A Schur complement for Rydberg atoms with blockade on the complete bipartite graph of 2 + 4 sites

The bonds ⟨ij⟩ are 1–3, 1–4, 1–5, 1–6, 2–3, 2–4, 2–5, 2–6. Each atom is 0 or 1 (excited, at energy δ), and bonded atoms are never both excited. Each allowed flip has amplitude −g. Enclose the lowest eigenvalue E₀ for
  (a) g = 1; δ = −1
  (b) g = 1; δ = −6 on sites 1, 2 and −4 elsewhere
  (c) g = 2 on sites 1, 2 and 1 elsewhere; δ = −1 on sites 1, 2 and 1 elsewhere

Bounds, including intermediate ones, are rounded outwards (lower ones down, upper ones up). Percentages come from the rounded numbers as printed.

(a) No off-diagonal element is positive, so by Perron–Frobenius some ground state is nonnegative and has every symmetry. Up to the site permutations (3 4 5 6), (1 2) and (3 4), the amplitudes (with their weights) are ψ₁ on 000000 (1), ψ₂ on 100000 (2), ψ₃ on 001000 (4), ψ₄ on 110000 (1), ψ₅ on 001100 (6), ψ₆ on 001110 (4), ψ₇ on 001111 (1). The weight w counts the configurations that share an amplitude. H is symmetric for the squared norm Σ wψ², and ⟨H⟩ = Σ wψ(Hψ)/Σ wψ². On the amplitudes, H acts as
  (Hψ)₁ = −2ψ₂ − 4ψ₃
  (Hψ)₂ = −ψ₁ − ψ₂ − ψ₄
  (Hψ)₃ = −ψ₁ − ψ₃ − 3ψ₅
  (Hψ)₄ = −2ψ₂ − 2ψ₄
  (Hψ)₅ = −2ψ₃ − 2ψ₅ − 2ψ₆
  (Hψ)₆ = −3ψ₅ − 3ψ₆ − ψ₇
  (Hψ)₇ = −4ψ₆ − 4ψ₇

Single out ψ₇, which has the lowest diagonal entry. Call its index a, and write Hₐₖ for the coefficient of ψₖ in (Hψ)ₐ. The block Q of the other amplitudes has no positive off-diagonal element. So for any positive vector u, it exceeds the diagonal matrix of the ratios dₖ = (Qu)ₖ/uₖ by a sum of squares. Eliminating those amplitudes then proves H ≥ E, if E is below every dₖ and Σₖ HₐₖHₖₐ/(dₖ − E) ≤ Hₐₐ − E. With u = (1, …, 1) the ratios are −6, −3, −5, −4, −6, −6, and E = −7.28 passes:
  4/(−6 + 7.28) ≤ 3.1250 ≤ −4 + 7.28 = 3.28.

With u = (7, 2, 9, 1, 14, 22) the ratios are −40/7, −5, −58/9, −6, −45/7, −54/11, and E = −6.51 passes:
  4/(−54/11 + 6.51) ≤ 2.4986 ≤ −4 + 6.51 = 2.51.

For an upper bound, ψ = (2, 0, 3, 0, 5, 8, 13) has Hψ = (−12, −2, −20, 0, −32, −52, −84) and ⟨H⟩ = (−24 − 240 − 960 − 1664 − 1092)/(4 + 36 + 150 + 256 + 169) = −796/123 ≤ −6.4715. Second-order perturbation theory, Hₐₐ − Σₖ HₐₖHₖₐ/(Hₖₖ − Hₐₐ), gives −4 − 4 = −8, provably too low.

Hence −6.51 ≤ E₀ ≤ −6.4715, a gap of 1.6% of the trial energy's depth below the best unsymmetrized configuration (at −4). Numerically (uncertified) E₀ ≈ −6.4746, so the lower bound has 92% of the slack.

(b) Now
  (Hψ)₁ = −2ψ₂ − 4ψ₃
  (Hψ)₂ = −ψ₁ − 6ψ₂ − ψ₄
  (Hψ)₃ = −ψ₁ − 4ψ₃ − 3ψ₅
  (Hψ)₄ = −2ψ₂ − 12ψ₄
  (Hψ)₅ = −2ψ₃ − 8ψ₅ − 2ψ₆
  (Hψ)₆ = −3ψ₅ − 12ψ₆ − ψ₇
  (Hψ)₇ = −4ψ₆ − 16ψ₇

Single out ψ₇. With u = (1, …, 1) the ratios are −6, −8, −8, −14, −12, −15, and E = −17.65 passes:
  4/(−15 + 17.65) ≤ 1.5095 ≤ −16 + 17.65 = 1.65.

With u = (1, 1, 1, 1, 1, 3) the ratios are −6, −8, −8, −14, −16, −13, and E = −17 passes:
  4/(−13 + 17) ≤ 1.0000 ≤ −16 + 17 = 1.

For an upper bound, ψ = (0, 0, 0, 0, 1, 4, 17) has Hψ = (0, 0, −3, 0, −16, −68, −288) and ⟨H⟩ = (−96 − 1088 − 4896)/(6 + 64 + 289) = −6080/359 ≤ −16.9359. Second-order perturbation theory gives −16 − 1 = −17, within the bounds.

Hence −17 ≤ E₀ ≤ −16.9359, a gap of 6.8% of the trial energy's depth below the best unsymmetrized configuration (at −16). Numerically E₀ ≈ −16.9443, so the lower bound has 87% of the slack.

(c) Now
  (Hψ)₁ = −4ψ₂ − 4ψ₃
  (Hψ)₂ = −2ψ₁ − ψ₂ − 2ψ₄
  (Hψ)₃ = −ψ₁ + ψ₃ − 3ψ₅
  (Hψ)₄ = −4ψ₂ − 2ψ₄
  (Hψ)₅ = −2ψ₃ + 2ψ₅ − 2ψ₆
  (Hψ)₆ = −3ψ₅ + 3ψ₆ − ψ₇
  (Hψ)₇ = −4ψ₆ + 4ψ₇

Single out ψ₄. With u = (29, 32, 6, 2, 1, 1) the ratios are −152/29, −45/16, −29/6, −5, −4, 0, and E = −5.27 passes:
  8/(−45/16 + 5.27) ≤ 3.2554 ≤ −2 + 5.27 = 3.27.

For an upper bound, ψ = (15, 17, 3, 21, 1, 0, 0) has Hψ = (−80, −89, −15, −110, −4, −3, 0) and ⟨H⟩ = (−1200 − 3026 − 180 − 2310 − 24)/(225 + 578 + 36 + 441 + 6) = −3370/643 ≤ −5.2410. Second-order perturbation theory gives −2 − 8 = −10, provably too low.

Hence −5.27 ≤ E₀ ≤ −5.2410, a gap of 0.89% of the trial energy's depth below the best unsymmetrized configuration (at −2). Numerically E₀ ≈ −5.2454, so the lower bound has 85% of the slack.